18 free fermions in a floor plan of six rectangles

A · B C
D E F ·

The lettered columns are 2, 1, 1 and 2 wide, and the rows, from the top, 1 and 1 high. Spinless fermions fill the lowest 18 levels λₙ of the continuum −∇² in their union, which has hard walls. Bound each level and the total energy. What would spin change?

Bounds are rounded outwards (lower ones down, upper ones up). Gaps and percentages come from the printed bounds.

With area 9, the Li–Yau bound on the sum is 2π×18²/9 ≥ 226.1. Cutting the region into rectangles, and freeing each side that isn't entirely wall, lowers every level. A rectangle's levels are π² times the sum of (half-waves/length)² along x and y:

piece | size | hard on | levels/π²
AD | 2×2 | left, bottom, top | (1/4)² + (1/2)² = 5/16; (3/4)² + (1/2)² = 13/16; (1/4)² + 1 = 17/16; (3/4)² + 1 = 25/16; (5/4)² + (1/2)² = 29/16; (1/4)² + (3/2)² = 37/16; (5/4)² + 1 = 41/16; too high: (3/4)² + (3/2)² = 45/16
B | 1×1 | left, top | (1/2)² + (1/2)² = 1/2; (1/2)² + (3/2)² = 5/2; (3/2)² + (1/2)² = 5/2; too high: (3/2)² + (3/2)² = 9/2
C | 2×1 | right, bottom, top | (1/4)² + 1 = 17/16; (3/4)² + 1 = 25/16; (5/4)² + 1 = 41/16; too high: (1/4)² + 2² = 65/16
E | 1×1 | bottom, top | 0 + 1 = 1; 1 + 1 = 2; too high: 0 + 2² = 4
F | 1×1 | right, bottom | (1/2)² + (1/2)² = 1/2; (1/2)² + (3/2)² = 5/2; (3/2)² + (1/2)² = 5/2; too high: (3/2)² + (3/2)² = 9/2

Hard partitions raise every level:

piece | size | levels/π²
AD | 2×2 | (1/2)² + (1/2)² = 1/2; (1/2)² + 1 = 5/4; 1 + (1/2)² = 5/4; 1 + 1 = 2; (1/2)² + (3/2)² = 5/2; (3/2)² + (1/2)² = 5/2; 1 + (3/2)² = 13/4; (3/2)² + 1 = 13/4; (1/2)² + 2² = 17/4; 2² + (1/2)² = 17/4; too high: (3/2)² + (3/2)² = 9/2
BC | 3×1 | (1/3)² + 1 = 10/9; (2/3)² + 1 = 13/9; 1 + 1 = 2; (4/3)² + 1 = 25/9; (5/3)² + 1 = 34/9; (1/3)² + 2² = 37/9; too high: (2/3)² + 2² = 40/9
EF | 2×1 | (1/2)² + 1 = 5/4; 1 + 1 = 2; (3/2)² + 1 = 13/4; (1/2)² + 2² = 17/4; too high: 1 + 2² = 5

Crouzeix–Raviart levels μₙ on triangles of diameter at most h give 1/λₙ ≤ 1/μₙ + (0.1893h)² (Liu). This proves λ₂₁ ≥ 41.3, which lets the Lehmann–Goerisch method turn 20 piecewise polynomial Ritz functions into lower bounds. Level by level, there are four lower bounds and two upper ones:

n | ≥ cut | ≥ enclosing 6×2 box | ≥ Liu | ≥ Lehmann | ≤ Ritz | ≤ partitioned
1 | 3.08 | 2.74 | 4.68 | 4.69876 | 4.69878 | 4.94
2 | 4.93 | 3.56 | 8.42 | 8.51349 | 8.51354 | 10.97
3 | 4.93 | 4.93 | 10.08 | 10.15759 | 10.15762 | 12.34
4 | 8.01 | 6.85 | 11.28 | 11.35628 | 11.35630 | 12.34
5 | 9.86 | 9.32 | 12.25 | 12.31439 | 12.31440 | 12.34
6 | 10.48 | 10.14 | 13.12 | 13.19568 | 13.19570 | 14.26
7 | 10.48 | 10.96 | 15.31 | 15.40463 | 15.40465 | 19.74
8 | 15.42 | 12.33 | 18.19 | 18.31687 | 18.31689 | 19.74
9 | 15.42 | 12.33 | 19.60 | 19.73920 | 19.73922 | 19.74
10 | 17.88 | 14.25 | 22.19 | 22.40322 | 22.40328 | 24.68
11 | 19.73 | 15.90 | 24.25 | 24.49180 | 24.49183 | 24.68
12 | 22.82 | 16.72 | 25.52 | 25.77328 | 25.77336 | 27.42
13 | 24.67 | 19.73 | 26.51 | 26.81047 | 26.81061 | 32.08
14 | 24.67 | 20.01 | 29.71 | 30.10571 | 30.10594 | 32.08
15 | 24.67 | 22.48 | 31.18 | 31.58424 | 31.58443 | 32.08
16 | 24.67 | 23.30 | 31.52 | 31.95210 | 31.95251 | 37.29
17 | 25.29 | 23.30 | 34.86 | 35.46039 | 35.46158 | 40.58
18 | 25.29 | 24.67 | 37.10 | 37.67607 | 37.67890 | 41.95

Below, bracketing sums the cut and partitioned columns, and the finer Liu row and the last row sum theirs. The other rows are separate runs. Rows with a polynomial degree use Lehmann–Goerisch and Ritz, on meshes that are plain or graded towards the re-entrant corners. Liu's totals are compared with the last upper bound.

method | size | total ≥ | total ≤ | gap/upper | time
bracketing | 5 and 3 pieces | 292 | 420 | 30% | –
Liu, h = 0.35 | 540 edges | 326.9 | – | 14% | 70 ms
Liu, h = 0.088 | 9072 edges | 375.7 | – | 1.1% | 1.4 s
degree 2 | 157 functions | no bound, as Ritz value 20 is 42.50 | 396.5 | – | 10 ms
degree 3 | 379 functions | 366 | 382 | 4.2% | 40 ms
degree 3, graded | 685 functions | 374.9 | 380.6 | 1.5% | 60 ms
degree 5, graded | 2851 functions | 379.9541 | 379.9596 | 0.0014% | 0.2 s

With spin ½, the 18 particles can share orbitals.

up, down | lower | upper | share of the polarized energy
17, 1 | 346.97 | 346.98 | 91%
16, 2 | 320.02 | 320.04 | 84%
15, 3 | 298.23 | 298.24 | 78%
14, 4 | 278.00 | 278.01 | 73%
13, 5 | 260.21 | 260.22 | 68%
12, 6 | 246.60 | 246.61 | 65%
11, 7 | 236.23 | 236.24 | 62%
10, 8 | 230.05 | 230.06 | 61%
9, 9 | 227.39 | 227.40 | 60%